Order of two Bloch levels at k = (1/2, 0, −1/2) in a triclinic lattice with space group P1̄

A particle in the infinite continuum has H = −∇² + V, with

V = −0.2 C₁ − 0.3 C₂ − 0.2 C₃
C₁ = cos x
C₂ = cos z
C₃ = cos(x − y)

The coordinates are the phases bᵢ·r of the cell's reciprocal basis, so ∇² = ∂x² + 0.5∂x∂y + 0.25∂x∂z + 1.25∂y² + 0.75∂y∂z + 1.5∂z², with energies in units of ħ²b₁²/2m. Reciprocal vectors G = (h, j, l) have integer entries, and |G|² = h² + 0.5hj + 0.25hl + 1.25j² + 0.75jl + 1.5l².

At Bloch vector k = (1/2, 0, −1/2), sector A is even under (x, y, z) → (−x, −y, −z). Sector B is odd under (−x, −y, −z). Bound their lowest levels, E_A and E_B, and Δ = E_B − E_A.

Bounds are rounded outwards (lower ones down, upper ones up). Percentages, and bounds on Δ for this V, come from the printed numbers.

Term by term, V ≥ v = −(0.2×1 + 0.3×1 + 0.2×1) = −0.7.

Sector A has symmetrized waves of kinetic energy 0.5625, 0.6875, 1.3125, …, of which ten are needed.

function | kinetic energy t | mean square
f₁ = cos(x/2 − z/2) | 0.5625 | 1/2
f₂ = cos(x/2 + z/2) | 0.6875 | 1/2
f₃ = cos(x/2 − y + z/2) | 1.3125 | 1/2
f₄ = cos(x/2 − y − z/2) | 1.9375 | 1/2
f₅ = cos(3x/2 − z/2) | 2.4375 | 1/2
f₆ = cos(3x/2 + z/2) | 2.8125 | 1/2
f₇ = cos(3x/2 − y + z/2) | 2.9375 | 1/2
f₈ = cos(3x/2 − y − z/2) | 3.3125 | 1/2
f₉ = cos(x/2 − 3z/2) | 3.4375 | 1/2
f₁₀ = cos(x/2 + 3z/2) | 3.8125 | 1/2

C₁f₁ = (1/2) f₂ + (1/2) f₅
C₂f₁ = (1/2) f₂ + (1/2) f₉
C₃f₁ = (1/2) f₃ + (1/2) f₈
Vf₁ = −0.25 f₂ − 0.1 f₃ − 0.1 f₅ − 0.1 f₈ − 0.15 f₉
C₁f₂ = (1/2) f₁ + (1/2) f₆
C₂f₂ = (1/2) f₁ + (1/2) f₁₀
C₃f₂ = (1/2) f₄ + (1/2) f₇
Vf₂ = −0.25 f₁ − 0.1 f₄ − 0.1 f₆ − 0.1 f₇ − 0.15 f₁₀

So f₁ has energy θ = 0.5625, and squared couplings (after normalization) w₂ = 0.25² = 0.0625, w₃ = 0.1² = 0.01, w₅ = 0.1² = 0.01, w₈ = 0.1² = 0.01 and w₉ = 0.15² = 0.0225. Orthogonal to f₁ and f₂, H ≥ t + v ≥ 1.3125 − 0.7 = 0.6125. So E = 0.321 is a lower bound if the Schur complement of H − E on f₁ and f₂ is nonnegative. Each other function lowers that by at most the product of its couplings over t + v − E, which leaves 1/2 × [[a, b], [b, c]], with
a = 0.2415 − 0.01/0.2915 − 0.01/1.4165 − 0.01/2.2915 − 0.0225/2.4165 ≥ 0.1864
c = 0.3665 − 0.01/0.9165 − 0.01/1.7915 − 0.01/1.9165 − 0.0225/2.7915 ≥ 0.3367
b = −0.25
As a > 0 and ac ≥ b², E_A ≥ 0.321. From above, f₁ + u f₂ has energy (0.5625 − 0.5 u + 0.6875 u²)/(1 + u²), and u = 0.78 gives E_A ≤ 0.368.

Sector B starts at t = 0.5625, 0.6875, 1.3125, …, of which ten are needed.

function | t | mean square
g₁ = sin(x/2 − z/2) | 0.5625 | 1/2
g₂ = sin(x/2 + z/2) | 0.6875 | 1/2
g₃ = sin(x/2 − y + z/2) | 1.3125 | 1/2
g₄ = sin(x/2 − y − z/2) | 1.9375 | 1/2
g₅ = sin(3x/2 − z/2) | 2.4375 | 1/2
g₆ = sin(3x/2 + z/2) | 2.8125 | 1/2
g₇ = sin(3x/2 − y + z/2) | 2.9375 | 1/2
g₈ = sin(3x/2 − y − z/2) | 3.3125 | 1/2
g₉ = sin(x/2 − 3z/2) | 3.4375 | 1/2
g₁₀ = sin(x/2 + 3z/2) | 3.8125 | 1/2

C₁g₁ = −(1/2) g₂ + (1/2) g₅
C₂g₁ = (1/2) g₂ + (1/2) g₉
C₃g₁ = −(1/2) g₃ + (1/2) g₈
Vg₁ = −0.05 g₂ + 0.1 g₃ − 0.1 g₅ − 0.1 g₈ − 0.15 g₉
C₁g₂ = −(1/2) g₁ + (1/2) g₆
C₂g₂ = (1/2) g₁ + (1/2) g₁₀
C₃g₂ = −(1/2) g₄ + (1/2) g₇
Vg₂ = −0.05 g₁ + 0.1 g₄ − 0.1 g₆ − 0.1 g₇ − 0.15 g₁₀

Here θ = 0.5625, and w₂ = 0.05² = 0.0025, w₃ = 0.1² = 0.01, w₅ = 0.1² = 0.01, w₈ = 0.1² = 0.01 and w₉ = 0.15² = 0.0225. Keeping g₁ and g₂, with E = 0.461 below 1.3125 − 0.7:
a = 0.1015 − 0.01/0.1515 − 0.01/1.2765 − 0.01/2.1515 − 0.0225/2.2765 ≥ 0.0131
c = 0.2265 − 0.01/0.7765 − 0.01/1.6515 − 0.01/1.7765 − 0.0225/2.6515 ≥ 0.1934
b = −0.05
As a > 0 and ac ≥ b², E_B ≥ 0.461. From above, g₁ + u g₂ has energy (0.5625 − 0.1 u + 0.6875 u²)/(1 + u²), and u = 0.35 gives E_B ≤ 0.545.

So far 0.093 ≤ Δ ≤ 0.224, which already puts A lower. Now let P project on a sector's n functions of least kinetic energy, listed above or not. Ritz's upper bound ignores the rest. Schur's lower bound keeps the couplings to them, but lowers V to −0.7 among them. Aronszajn's lowers W = V + 0.7 ≥ 0 to WP(PWP)⁻¹PW, and also bounds the second level, which Temple's inequality needs.

sector | n | Ritz (upper) | Schur | Aronszajn | Temple | (upper − best lower)/splitting | time
A | 1 | 0.57 | −0.11 | −0.03 | no bound | 343% | 5 ms
A | 3 | 0.361 | 0.333 | 0.335 | 0.258 | 15% | 4 ms
A | 7 | 0.355 | 0.337 | 0.337 | 0.275 | 10% | 5 ms
A | 16 | 0.34071 | 0.34057 | 0.34057 | 0.33942 | 0.080% | 6 ms
A | 36 | 0.3405929 | 0.3405842 | 0.3405843 | 0.3404530 | 0.0049% | 8 ms
A | 81 | 0.34058482 | 0.34058480 | 0.34058480 | 0.34058462 | 1.1×10⁻⁵% | 17 ms
B | 1 | 0.57 | −0.02 | −0.02 | no bound | 338% | 5 ms
B | 3 | 0.534 | 0.507 | 0.508 | 0.205 | 15% | 4 ms
B | 7 | 0.527 | 0.511 | 0.512 | 0.305 | 8.6% | 4 ms
B | 16 | 0.51542 | 0.51527 | 0.51527 | 0.51142 | 0.086% | 5 ms
B | 36 | 0.5153000 | 0.5152914 | 0.5152915 | 0.5148813 | 0.0049% | 8 ms
B | 81 | 0.51529215 | 0.51529214 | 0.51529214 | 0.51529154 | 5.7×10⁻⁶% | 15 ms

Hence 0.17470732 ≤ Δ ≤ 0.17470735, and A is lower. Among all the levels at this k (uncertified), E_A is band 1 and E_B is band 2.

First-order perturbation theory gives Δ = 0, missing the splitting. Second order gives 0.5625 − 0.0625/0.125 − 0.01/0.75 − 0.01/1.875 − 0.01/2.75 − 0.0225/2.875 ≈ 0.0324 for A, which is provably too low, by about 176% of |Δ|. For B it gives 0.5625 − 0.0025/0.125 − 0.01/0.75 − 0.01/1.875 − 0.01/2.75 − 0.0225/2.875 ≈ 0.5124, which is provably too low, by about 1.7% of |Δ|.

With λV in place of V, the two unrounded second-order sums predict Δ ≈ 0.48 λ².

λ | predicted | certified Δ
−1 | 0.480 | [0.174, 0.175]
0.25 | 0.0300 | [0.0245, 0.0246]
0.5 | 0.120 | [0.0719, 0.0720]
1 | 0.480 | [0.174, 0.175]
2 | 1.92 | [0.369, 0.370]
4 | 7.68 | [0.688, 0.689]